Interstitial ordering on the simple cubic lattice, with a hard core, V₄ and V₅

The infinite simple cubic lattice consists of the integer points (x, y, z), with metric R² = x² + y² + z². Each site has an occupation n = 0 or 1, and H = Σ V nᵢnⱼ, counting each pair once, with couplings labelled by symmetry class. No two particles may form a pair of class 1, 2 or 3. The particles model guest atoms in the tetrahedral holes of an fcc metal, ignoring any lower symmetry of the host.

class | R² | example | pairs per site
1 | 1 | (0,0,0) to (1,0,0) | 3
2 | 2 | (0,0,0) to (1,1,0) | 6
3 | 3 | (0,0,0) to (1,1,1) | 4
4 | 4 | (0,0,0) to (2,0,0) | 3
5 | 5 | (0,0,0) to (2,1,0) | 12

Bound the least energy per site E₀ at each filling θ from 0 to close packing, for (V₄, V₅) = (5, −2) and (4, 1).

With spatial averages θ = ⟨n⟩ and P = ⟨nᵢnⱼ⟩, the energy per site is E = 3V₄P₄ + 12V₅P₅. An inequality that holds in every state of a small cluster can be averaged over all the cluster's symmetry images. That makes it a linear constraint on these moments in any configuration, periodic or not. Below, a, b, c, … are the values on a cluster's sites, in order, and brackets give the classes of their pairs. Coexisting domains of two structures attain the chord between their points (θ, E). Kanamori's method proves a chord to be E₀ by writing E minus the chord as a sum of nonnegative terms.

For (5, −2), E = 15P₄ − 24P₅. A search of periodic cells suggests these structures, with moments (θ, P₄, P₅):
I: the empty lattice; (0, 0, 0); E = 0
II: particles only where 4x − y − 2z ≡ 0 mod 9 (9-site cell); (1/9, 0, 1/36); E = −2/3
III: particles only at (0,0,0), with periods (2,0,0), (1,2,0), (1,0,2) (8-site cell); (1/8, 1/24, 1/24); E = −3/8

On the 6-site cluster a (0,−1,0), b (−1,0,0), c (0,0,0), d (1,0,0), e (0,1,0), f (0,0,2) [ab, ac, ad, bc, be, cd, ce, de excluded; ae, bd, cf in class 4; af, bf, df, ef in 5], the integer N = a+b+c+d+e−f has ⟨N⟩ = 4θ and ⟨N²⟩ = 6θ + 2P₄ − 8P₅, so N(N−1) ≥ 0 gives L₁ = θ + P₄ − 4P₅ ≥ 0.
Chord I–II is exact, as E + 6θ = 6L₁ + 9P₄ ≥ 0.
On the 23-site cluster a (0,0,−1), b (1,0,−1), c (0,1,−1), d (1,1,−1), e (1,−1,0), f (0,0,0), g (1,0,0), k (2,0,0), l (−1,1,0), m (0,1,0), o (1,1,0), p (2,1,0), r (0,2,0), s (1,2,0), t (0,0,1), u (1,0,1), v (2,0,1), w (0,1,1), β (1,1,1), γ (2,1,1), ζ (0,2,1), η (1,2,1), κ (1,1,2), add these lines, whose means follow the arrows:
  e + l + κ − (b + c + d + k + p + r + s + γ + η) − 2(f + u + w) − 3(g + m + o + β) → −24θ
  3(dβ + gs + mp) + bu + cw + fk + fr + uη + wγ − (eo + lo + oκ) → 12P₄
  bβ + cβ + gr + gη + km + mγ − (em + eβ + gl + gκ + lβ + mκ) − 2(de + dl + ep + ls + pκ + sκ) → −12P₅
  ew + fκ + lu − (dt + pt + st) → 0, in a further class 6, with R² = 6
  2(el + eκ + lκ) − (av + aζ + bη + cγ + kr + vζ) → 0, in a further class 7, with R² = 8
Over 383 allowed states the least sum is −3, so L₂ = 1 − 8θ + 4P₄ − 4P₅ ≥ 0.
Chord II–III is exact, as E − (21θ − 3) = 3L₁ + 3L₂ ≥ 0.
On the cube a (0,0,0), b (1,0,0), c (0,1,0), d (1,1,0), e (0,0,1), f (1,0,1), g (0,1,1), k (1,1,1) [all pairs excluded], only one particle fits, so L₃ = 1 − 8θ ≥ 0.
Also 1/8 − θ = (1/8)L₃, so III is close-packed.

So at chemical potential μ the ground state has θ = 1/9 for −6 < μ < 21. A linear program at fixed θ also bounds E₀, starting from the range that the one-site moment leaves each term alone (Fréchet's inequalities). The table gives its bound at the θ of II and III as larger clusters are admitted, and the worst gap there, relative to |E| = 2/3 of II.

θ | 1/9 | 1/8 | gap
each term alone (Fréchet) | −8/3 | −3 | 394%
plus L on ≤ 6 sites | −2/3 | −3/4 | 56%
plus L on ≤ 8 sites | −2/3 | −3/4 | 56%
plus L on ≤ 23 sites | −2/3 | −3/8 | 0

For (4, 1), E = 12P₄ + 12P₅. The candidates are:
I: θ = 0, E = 0
IV: particles only where 3x + 5y − z ≡ 0 mod 12 (12-site cell); (1/12, 0, 0); E = 0
II: θ = 1/9, E = 1/3
V: particles only at (0,0,0), (2,1,1), (0,2,1), (2,3,1), (0,0,2), (2,0,3), (1,2,3), (3,2,3), with periods (4,0,0), (0,4,0), (0,0,4) (64-site cell); (1/8, 1/32, 1/32); E = 3/4

Chord I–IV is exact, as E = 12P₄ + 12P₅ ≥ 0.
On a (0,0,−1), b (1,0,−1), c (0,1,−1), d (0,−1,0), e (1,−1,0), f (−1,0,0), g (0,0,0), k (1,0,0), l (2,0,0), m (−1,1,0), o (0,1,0), p (1,1,0), r (0,2,0), s (0,0,1), t (1,0,1), u (0,1,1), add:
  −(b + c + t + u) − 2(a + d + e + f + g + k + m + o + p + s) → −24θ
  2(as + bt + cu + do + ep + fk + mp) + gl + gr → 16P₄
  2(dl + dm + dp + ef + eo + fp + fr + km) + al + ar + at + au + bf + bs + cd + cs + du + ft + ls + rs → 28P₅
  bm + ce + eu + mt − (br + cl + lu + rt) → 0, in class 6
  2em − 2lr → 0, in class 7
Over 95 allowed states the least sum is −2, so L₄ = 1 − 12θ + 8P₄ + 14P₅ ≥ 0.
On a cluster of 25 sites, optimized weights (not listed), checked on all 1,138 allowed states, give L₅ = 5 − 59θ + 33P₄ + 56P₅ ≥ 0.
Chord IV–II is not proved: E − (12θ − 78/77) = (18/77)L₄ + (12/77)L₅ + (384/77)P₄ ≥ 0 falls 1/77 short, at moments (1/11, 0, 1/154) for which no structure was found.
On a (0,0,−1), b (1,0,−1), c (0,−1,0), d (1,−1,0), e (0,0,0), f (1,0,0), g (0,1,0), k (1,1,0), l (0,0,1), m (1,0,1) [ab, ac, ad, ae, af, ag, ak, bc, bd, be, bf, bg, bk, cd, ce, cf, cl, cm, de, df, dl, dm, ef, eg, ek, el, em, fg, fk, fl, fm, gk, gl, gm, kl, km, lm excluded; al, bm, cg, dk in 4; am, bl, ck, dg in 5], N = a+b+c+d+e+f+g+k+l+m has ⟨N⟩ = 10θ and ⟨N²⟩ = 10θ + 8P₄ + 8P₅, so (N−1)(N−2) ≥ 0 gives L₆ = 1 − 10θ + 4P₄ + 4P₅ ≥ 0.
Chord II–V is exact, as E − (30θ − 3) = 3L₆ ≥ 0.
At θ = 1/8 the linear program's bound, with Fréchet's inequalities always kept, drops from 3/4 to 57/89 without L₆. No other single L matters there.

The searches whose results were kept took 0.7 s, with candidate clusters and inequalities already listed.